One- and two-photon Jaynes–Cummings model with a Stark term: lowest level of a sector

A doublet (σz = ±1, σ₊ = σ₋† = |↑⟩⟨↓|) couples to an untruncated oscillator a. In units of a's quantum,
H = a†a + 0.25σz − 0.1σz a†a + 0.25(a²σ₊ + a†²σ₋) + 1.5(aσ₊ + a†σ₋).
Enclose the lowest energy E among the states that H connects to |1,↓⟩ (one quantum).

Bounds are rounded outwards (lower ones down, upper ones up). Gaps, misses and percentage errors come from the printed numbers.

a²σ₊ annihilates |1,↓⟩, and aσ₊ and a†²σ₋ alternately generate |1,↓⟩, |0,↑⟩, |2,↓⟩, |1,↑⟩, |3,↓⟩, …. In this chain d(n) = ⟨n|H|n⟩ and β(n) = ⟨n−1|H|n⟩², counting sites from 0.
|j+1,↓⟩: d(2j) = (j+1) − 0.25 + 0.1(j+1) = 1.1j + 0.85, β(2j) = 0.0625j(j+1).
|j,↑⟩: d(2j+1) = j + 0.25 − 0.1j = 0.9j + 0.25, β(2j+1) = 2.25(j+1).
Thus d = 0.85, 0.25, 1.95, 1.15, 3.05, 2.05, 4.15, 2.95, … and β = 0, 2.25, 0.125, 4.5, 0.375, 6.75, 0.75, 9, ….

For any weight q > 0, a link can lower the energy by at most qψ(n)² + (β/q)ψ(n−1)², by a completed square. So H ≥ diag R, with R(n) = d(n) − q(n) − β(n+1)/q(n+1) and q(0) = 0. The weights q(2j) = 0.5(j+1) and q(2j+1) = 0.75(j+1) give, for n ≥ 1,
R(2j) = 1.1j + 0.85 − 0.5(j+1) − 3 = 0.6j − 2.65,
R(2j+1) = 0.9j + 0.25 − 0.75(j+1) − 0.125(j+1) = 0.025j − 0.625.
So R = −2.15, −0.625, −2.05, −0.6, −1.45, … and E ≥ R(0) = −2.15.

Now keep sites 0 to 8 exact. Beyond site 8, R(n) ≥ R(9) = −0.525 ≥ x = −1.077, so there the pivots of H − x, eliminated inwards by p(n) = d(n) − x − β(n+1)/p(n+1), are at least q(n). From q(9) = 3.75, rounding down:
p(8): 6.327 − 11.25/3.75 → 3.327
p(7): 4.027 − 1.25/3.327 → 3.651
p(6): 5.227 − 9/3.651 → 2.761
p(5): 3.127 − 0.75/2.761 → 2.855
p(4): 4.127 − 6.75/2.855 → 1.762
p(3): 2.227 − 0.375/1.762 → 2.014
p(2): 3.027 − 4.5/2.014 → 0.792
p(1): 1.327 − 0.125/0.792 → 1.169
p(0): 1.927 − 2.25/1.169 → 0.002
All are positive, so E ≥ −1.077. The state ψ = (39, −50, 22, −24, 8, −7, 2, −2) has Σψ² = 5202 and Σdψ² = 1292.85 + 625 + 943.8 + 662.4 + 195.2 + 100.45 + 16.6 + 11.8 = 3848.1, and the links subtract 2(1950√2.25 + 1100√0.125 + 528√4.5 + 192√0.375 + 56√6.75 + 14√0.75 + 4√9) ≥ 9442.3, so ⟨H⟩ ≤ (3848.1 − 9442.3)/5202 ≤ −1.075.

The coupling lowers the level by S = d(1) − E ≈ 1.33. Each row is a separate certificate, whose pivots keep more digits than the worked ones.
last site kept | lower (pivots) | upper (chain cut there) | gap/S | time
1 | −2.05 (tail) | −0.97 | 0.81 | 3 ms
3 | −1.45 (tail) | −1.05 | 0.30 | 3 ms
5 | −1.0774 | −1.0738 | 0.0027 | 3 ms
7 | −1.07626 | −1.07593 | 2.5e-4 | 3 ms
10 | −1.0761248 | −1.0761196 | 3.9e-6 | 4 ms
13 | −1.076123458 | −1.076123429 | 2.2e-8 | 3 ms
(tail): set by the least R further out.

The bound −2.15 misses by 81% of S, of which 87% is ⟨R⟩ − R(0) and 13% the dropped squares. Uncertified, ⟨a†a⟩ ≈ 0.656 and ⟨σz⟩ ≈ 0.197.

Second-order perturbation theory about site 1 gives 0.25 − 2.25/0.6 − 0.125/1.7 ≈ −3.574, which is too low by 188% of S.

With the couplings scaled by λ, new round weights, and the miss and S taken from each row's upper bound:
λ | bound from the least R | E | its miss/S
0.25 | 0.0312 | [0.0658, 0.0659] | 19%
0.5 | −0.28125 | [−0.27302, −0.27301] | 1.6%
1.5 | −7.40 | [−2.35, −2.34] | 195%
2 | −14.45 | [−4.85, −4.84] | 189%